Overlapping pair projectors on the complete bipartite graph of 3 + 3 sites

Each site has d states, and Pᵢⱼ projects two sites on the pair state (i,j) = Σₖ|kk⟩/√d. Enclose the lowest eigenvalue E₀ of
  (a) H = −4P₁₄ − 4P₁₅ − 4P₁₆ − 3P₂₄ − 3P₂₅ − 3P₂₆ − 4P₃₄ − 4P₃₅ − 4P₃₆, with d = 4
  (b) H = −2P₁₄ − P₁₅ − P₁₆ − P₂₄ − P₂₅ − P₂₆ − P₃₄ − P₃₅ − P₃₆, with d = 5
  (c) H = −2P₁₄ − 4P₁₅ − 4P₁₆ − 2P₂₄ − 4P₂₅ − 4P₂₆ − 3P₃₄ − 2P₃₅ − 2P₃₆, with d = 3

Bounds, including intermediate ones, are rounded outwards (lower ones down, upper ones up). Percentages come from the rounded numbers as printed.

(a) Giving each term its own lowest eigenvalue, E₀ ≥ −33. Two projectors that share a site obey PP′P = P/d², so their ranges overlap by 1/d. Divide each bond's coupling into weights w for its two ends. Around one site, Σ wP is then at most the top eigenvalue of the Gram matrix with diagonal w and other entries √(ww′)/d. That matrix is diagonal plus rank one, so a number λ, no less than any w, is at least that eigenvalue if Σ w/(dλ − (d − 1)w) ≤ 1. Split −H into the left sides of
  2P₁₄ + 2P₁₅ + 2P₁₆ ≤ 3, as 2/6 + 2/6 + 2/6 = 1
  P₂₄ + P₂₅ + P₂₆ ≤ 1.5, as 1/3 + 1/3 + 1/3 = 1
  2P₃₄ + 2P₃₅ + 2P₃₆ ≤ 3, as 2/6 + 2/6 + 2/6 = 1
  2P₁₄ + 2P₂₄ + 2P₃₄ ≤ 3, as 2/6 + 2/6 + 2/6 = 1
  2P₁₅ + 2P₂₅ + 2P₃₅ ≤ 3, as 2/6 + 2/6 + 2/6 = 1
  2P₁₆ + 2P₂₆ + 2P₃₆ ≤ 3, as 2/6 + 2/6 + 2/6 = 1
So E₀ ≥ −33/2 = −16.5.

For an upper bound, take a + b + c with a = (1,4)(2,5)(3,6), b = (1,6)(2,5)(3,4), c = (1,4)(2,6)(3,5). Two such products, drawn together, form loops, and overlap by d^(loops − pairs). Pᵢⱼ multiplies that by 1 if i and j are an odd number of steps apart on a loop, by 1/d if an even number, and by 1/d² if on different loops. So
  ⟨a|H|a⟩ = −(11 + 22/16) = −99/8
  ⟨a|b⟩ = 1/4, ⟨a|H|b⟩ = −(1/4)(19 + 14/16) = −159/32
  ⟨a|c⟩ = 1/4, ⟨a|H|c⟩ = −(1/4)(18 + 15/16) = −303/64
  ⟨b|H|b⟩ = −(11 + 22/16) = −99/8
  ⟨b|c⟩ = 1/16, ⟨b|H|c⟩ = −(1/16)(33) = −33/16
  ⟨c|H|c⟩ = −(11 + 22/16) = −99/8
and ⟨H⟩ = [−99/8 + 2·(−159/32) + 2·(−303/64) − 99/8 + 2·(−33/16) − 99/8]/[1 + 2·(1/4) + 2·(1/4) + 1 + 2·(1/16) + 1] = −647/44 ≤ −14.7045.

Hence −16.5 ≤ E₀ ≤ −14.7045, a gap of 14% of the trial energy's depth below the spectrum's mean (at −33/16). Numerically (uncertified) E₀ ≈ −16.5000, so the upper bound has all of the slack.

(b) Term by term, E₀ ≥ −10. Split −H into the left sides of
  P₁₄ + (1/2)P₁₅ + (1/2)P₁₆ ≤ 1.09, as 1/1.45 + 0.5/3.45 + 0.5/3.45 ≤ 0.9796
  (1/2)P₂₄ + (1/2)P₂₅ + (1/2)P₂₆ ≤ 0.7, as 0.5/1.5 + 0.5/1.5 + 0.5/1.5 = 1
  (1/2)P₃₄ + (1/2)P₃₅ + (1/2)P₃₆ ≤ 0.7, as 0.5/1.5 + 0.5/1.5 + 0.5/1.5 = 1
  P₁₄ + (1/2)P₂₄ + (1/2)P₃₄ ≤ 1.09, as 1/1.45 + 0.5/3.45 + 0.5/3.45 ≤ 0.9796
  (1/2)P₁₅ + (1/2)P₂₅ + (1/2)P₃₅ ≤ 0.7, as 0.5/1.5 + 0.5/1.5 + 0.5/1.5 = 1
  (1/2)P₁₆ + (1/2)P₂₆ + (1/2)P₃₆ ≤ 0.7, as 0.5/1.5 + 0.5/1.5 + 0.5/1.5 = 1
So E₀ ≥ −4.98.

For an upper bound, take 2a + 2b + c with a = (1,4)(2,5)(3,6), b = (1,4)(2,6)(3,5), c = (1,5)(2,4)(3,6). So
  ⟨a|H|a⟩ = −(4 + 6/25) = −106/25
  ⟨a|b⟩ = 1/5, ⟨a|H|b⟩ = −(1/5)(6 + 4/25) = −154/125
  ⟨a|c⟩ = 1/5, ⟨a|H|c⟩ = −(1/5)(6 + 4/25) = −154/125
  ⟨b|H|b⟩ = −(4 + 6/25) = −106/25
  ⟨b|c⟩ = 1/25, ⟨b|H|c⟩ = −(1/25)(10) = −2/5
  ⟨c|H|c⟩ = −(3 + 7/25) = −82/25
and ⟨H⟩ = [4·(−106/25) + 8·(−154/125) + 4·(−154/125) + 4·(−106/25) + 4·(−2/5) − 82/25]/[4 + 8·(1/5) + 4·(1/5) + 4 + 4·(1/25) + 1] = −394/85 ≤ −4.6352.

Hence −4.98 ≤ E₀ ≤ −4.6352, a gap of 8.1% of the trial energy's depth below the spectrum's mean (at −2/5).

(c) Term by term, E₀ ≥ −27. Split −H into the left sides of
  P₁₄ + 2P₁₅ + 2P₁₆ ≤ 2.91, as 1/6.73 + 2/4.73 + 2/4.73 ≤ 0.9943
  P₂₄ + 2P₂₅ + 2P₂₆ ≤ 2.91, as 1/6.73 + 2/4.73 + 2/4.73 ≤ 0.9943
  (3/2)P₃₄ + P₃₅ + P₃₆ ≤ 2, as 1.5/3 + 1/4 + 1/4 = 1
  P₁₄ + P₂₄ + (3/2)P₃₄ ≤ 2, as 1/4 + 1/4 + 1.5/3 = 1
  2P₁₅ + 2P₂₅ + P₃₅ ≤ 2.91, as 2/4.73 + 2/4.73 + 1/6.73 ≤ 0.9943
  2P₁₆ + 2P₂₆ + P₃₆ ≤ 2.91, as 2/4.73 + 2/4.73 + 1/6.73 ≤ 0.9943
So E₀ ≥ −15.64.

For an upper bound, take 2a + 2b + c with a = (1,5)(2,6)(3,4), b = (1,6)(2,5)(3,4), c = (1,4)(2,5)(3,6). So
  ⟨a|H|a⟩ = −(11 + 16/9) = −115/9
  ⟨a|b⟩ = 1/3, ⟨a|H|b⟩ = −(1/3)(19 + 8/9) = −179/27
  ⟨a|c⟩ = 1/9, ⟨a|H|c⟩ = −(1/9)(27) = −3
  ⟨b|H|b⟩ = −(11 + 16/9) = −115/9
  ⟨b|c⟩ = 1/3, ⟨b|H|c⟩ = −(1/3)(15 + 12/9) = −49/9
  ⟨c|H|c⟩ = −(8 + 19/9) = −91/9
and ⟨H⟩ = [4·(−115/9) + 8·(−179/27) + 4·(−3) + 4·(−115/9) + 4·(−49/9) − 91/9]/[4 + 8·(1/3) + 4·(1/9) + 4 + 4·(1/3) + 1] = −5377/363 ≤ −14.8126.

Hence −15.64 ≤ E₀ ≤ −14.8126, a gap of 7.0% of the trial energy's depth below the spectrum's mean (at −3). Numerically E₀ ≈ −15.4633, so the upper bound has 79% of the slack.